Three proposed lower bounds for three attracting masses, 5, 5 and 7

In the 3D continuum (ħ = 1), three particles with masses 5, 5 and 7 have
H = p₁²/10 + p₂²/10 + p₃²/14 − 3/r₁₂ − 1/r₁₃ − 5/r₂₃.
E is the bottom of the spectrum at zero total momentum, with no exchange symmetry imposed.
Test these claims.
(a) With reduced masses 5/2, 35/12 and 35/12, no pair can lie below its own ground state, so E ≥ −45/4 − 35/24 − 875/24.
(b) Give the pairs 10/17, 12/17 and 12/17 of their own relative kinetic energy, which divides their ground states by those numbers: E ≥ −(45/4)/(10/17) − (35/24)/(12/17) − (875/24)/(12/17).
(c) E is concave in the inverse masses and couplings, so they may be replaced by their means, 19/105 and 3. Hall and Post's bound then gives E ≥ −(9/8)·3²/(19/105).

Final and intermediate bounds are rounded outwards (lower ones down, upper ones up) unless marked otherwise, with their coefficients rounded in the safe direction. Gaps come from the printed bounds.

1. A trial state. Any state's mean energy bounds E from above. Put r₁₂ = x + y, r₁₃ = x + z, r₂₃ = y + z, with volume r₁₂r₁₃r₂₃ dx dy dz. For the weight exp(−αx − βy − γz), let Π = αβγ. In units of 1/Π³, the overlap (the integral of 1) is 2(α + β + γ)(αβ + αγ + βγ) − 4Π, and the integral of 1/r₁₂ is 2α²β² + (α + β + γ)Π. By parts, ψ = e^(−F) has ⟨p²⟩ = ⟨∇²F⟩/2. Take ψ = exp(−3r₁₂/2 − r₁₃ − 3r₂₃).
ψ² has (α, β, γ) = (5, 9, 8), Π = 360 and overlap 2·22·157 − 4·360 = 5468. 1/r₁₂ gives 2·45² + 7920 = 11970, 1/r₁₃ gives 2·40² + 7920 = 11120 and 1/r₂₃ gives 2·72² + 7920 = 18288.
Then p₁² gives (3/2)·11970 + 11120 = 29075, p₂² gives (3/2)·11970 + 3·18288 = 72819 and p₃² gives 11120 + 3·18288 = 65984. The kinetic energy is 0.1·29075 + 0.1·72819 + (1/14)·65984 = 521589/35 and the net attraction is 3·11970 + 11120 + 5·18288 = 138470.
Multiplying the exponents by λ gives ⟨H⟩ ≤ 2.7255λ² − 25.323λ. At λ ≈ 4.646, E ≤ −25.323²/(4·2.7255) ≤ −58.81.

2. A bound that holds. Each of these momenta is conjugate to its pair's separation, and is squared using p₁ + p₂ + p₃ = 0:
k₁₂ = 3p₁/4 − p₂/4, k₁₂² = 3p₁²/4 + p₂²/4 − 3p₃²/16
k₁₃ = 0.8p₁ − p₃/5, k₁₃² = 0.8p₁² − 0.16p₂² + p₃²/5
k₂₃ = 0.45p₂ − 0.55p₃, k₂₃² = −0.2475p₁² + 0.45p₂² + 0.55p₃²
The kinetic energy is at least 69k₁₂²/497 + 5k₁₃²/112 + 80k₂₃²/497, term by term:
p₁²: (3/4)(69/497) + 0.8·(5/112) − 0.2475·(80/497) = 0.1
p₂²: (1/4)(69/497) − 0.16·(5/112) + 0.45·(80/497) = 0.1
p₃²: −(3/16)(69/497) + 0.2·(5/112) + 0.55·(80/497) = 1/14
As ak² − g/r ≥ −g²/(4a), E ≥ −(9/(69/497) + 1/(5/112) + 25/(80/497))/4 ≥ −60.64.

3. The claims.
(a) comes to −49.17 (rounded down), and is false: the trial state lies at least 9.64 below it. At zero total momentum the pairs' kinetic energies add up to the total only with the weights (mᵢ + mⱼ)/17, which are 10/17, 12/17 and 12/17.
(b) comes to −72.85 (rounded down), and is sound. At zero total momentum the pairs' kinetic energies add up to the total with the weights (mᵢ + mⱼ)/17, which are 10/17, 12/17 and 12/17.
(c) comes to −55.96 (rounded down), and is false: the trial state lies at least 2.85 below it. Concavity runs the other way: the symmetric system is the mean of the six relabellings of this one, so its energy is at least E.

Result: −60.64 ≤ E ≤ −58.81. Relative to the trial state's total binding, 58.81, the gaps are 3.1% (shared kinetic energy) and 23.9% (claim (b)).